Electron capture from He⁺ (n = 3) into Al¹²⁺ (n = 14)

An electron in ℝ³ has H = −½Δ − 13/r_A − 2/r_B in atomic units, with A and B fixed R apart. In ξ = (r_A+r_B)/R and η = (r_B−r_A)/R, the level 16uσ of AlHe¹⁴⁺ has axial angular momentum m = 0, no node in ξ and 15 nodes in η, and 17vσ has one more in η (the names are those of the united atom). How close do their energies E come for 40 ≤ R ≤ 60?

Bounds are rounded outwards (lower ones down, upper ones up). Percentages and the tables' bounds on the gap come from the printed numbers.

A's n = 14 parabolic state with n₁ = 0, n₂ = 13 has E ≈ −0.4311 − 2/R − 42/R² − 949.8/R³, and B's n = 3 state with n₂ = 2 has E ≈ −2/9 − 13/R − 117/(2R²) − 234/R³. To order 1/R these uncertified curves meet at 11/(737/3528) = 52.7, and with all their terms at 52.9. Their combinations have 13 + 2 = 15 or 16 nodes in η.

With E = −2p²/R², 2r_Ar_B(H−E) is the sum of X = −∂(ξ²−1)∂ + p²(ξ²−1) − 15Rξ on ξ > 1 and Y = −∂(1−η²)∂ + p²(1−η²) − 11Rη on |η| < 1. Both levels use X's lowest eigenvalue α, with Y's 16th or 17th β. Those never coincide, so 16uσ and 17vσ can't cross. As α + β grows with p and vanishes at a level, the level is above a trial energy exactly when α + β > 0 there. On Laguerre and Legendre series, X and Y are diagonal plus a sum of squares. Dropping the squares beyond a cut gives exact floors under α and β, and zeroing the coefficients beyond it gives ceilings.
At R = 51.65 and p = 25.82, 16uσ has α ≤ −739.7 and β ≤ 739.3, so α + β ≤ −0.4, and 17vσ has α ≥ −739.71 and β ≥ 739.97, so α + β ≥ 0.26. In Y, 666.7(1−η²) − 568.2η crests at η = −0.43 with the value 787.8, 48.5 above 16uσ's β ≈ 739.3, so the electron has to tunnel from B to A.

At 51.65, cuts at N Laguerre and L Legendre terms give:
N | L | 16uσ | 17vσ | apart by at least | time
3 | 29 | [−1.24, −0.48] | [−0.99, −0.45] | overlap | 50 ms
3 | 32 | [−0.760, −0.499] | [−0.733, −0.471] | overlap | 50 ms
3 | 35 | [−0.572, −0.499] | [−0.509, −0.489] | overlap | 60 ms
3 | 38 | [−0.5061, −0.5000] | [−0.5029, −0.4981] | overlap | 60 ms
4 | 41 | [−0.50053, −0.50035] | [−0.49952, −0.49937] | 0.00083 | 70 ms
4 | 45 | [−0.500396, −0.500387] | [−0.499416, −0.499407] | 0.000971 | 60 ms

From 40 to 60 the two trade places. The last column has each one's probability (uncertified) of being on B's side of the crest in Y's potential.
R | 16uσ | 17vσ | gap ≤ | on B
40 | [−0.590, −0.589] | [−0.544, −0.543] | 0.047 | 0.61, 0.20
51 | [−0.5041, −0.5040] | [−0.5015, −0.5014] | 0.0027 | 0.93, 0.07
51.4 | [−0.5017, −0.5016] | [−0.5004, −0.5003] | 0.0014 | 0.79, 0.21
51.65 | [−0.5003879, −0.5003878] | [−0.4994078, −0.4994077] | 0.000981 | 0.46, 0.54
51.9 | [−0.4995, −0.4994] | [−0.4982, −0.4981] | 0.0014 | 0.14, 0.86
52.5 | [−0.4979, −0.4978] | [−0.4948, −0.4947] | 0.0032 | 0.01, 0.98
60 | [−0.484, −0.483] | [−0.458, −0.457] | 0.027 | <0.01, >0.99

A table says nothing between its rows, but the product RE falls as R grows, by the virial theorem. So on a stretch [x, y] the gap is at least (y × 17vσ's floor at y − x × 16uσ's ceiling at x)/y. For instance,
on [56.9, 60], (56.9×0.488 − 60×0.458)/60 ≥ 0.00478;
on [55, 56.9], (55×0.492 − 56.9×0.472)/56.9 ≥ 0.00357;
on [53.8, 55], (53.8×0.494 − 55×0.482)/55 ≥ 0.00122;
on [51.664, 51.734], (51.664×0.50032 − 51.734×0.49904)/51.734 ≥ 0.000603;
on [51.593, 51.664], (51.593×0.50064 − 51.664×0.49935)/51.664 ≥ 0.000601;
on [51.511, 51.593], (51.511×0.50105 − 51.593×0.49964)/51.593 ≥ 0.000613;
on [42.6, 46.5], (42.6×0.568 − 46.5×0.517)/46.5 ≥ 0.00336;
on [40, 42.6], (40×0.589 − 42.6×0.534)/42.6 ≥ 0.0190.
22 stretches prove a gap of at least 0.000500, 42 stretches (2.9 s) prove 0.000900, and 74 stretches (5.9 s) prove 0.000960. So the least gap is in [0.000960, 0.000981], which fixes it to 2.2%; its top end is 0.44% of He⁺'s n = 3 binding energy.

The slopes of the two series differ by 11/R² + 33/R³ − 2148/R⁴ = 0.00405 at R = 51.7. With that, Landau–Zener theory (no bound) gives even odds of capture in one passage at the radial speed π(0.000981)²/(2 ln 2 × 0.00405) = 0.00054.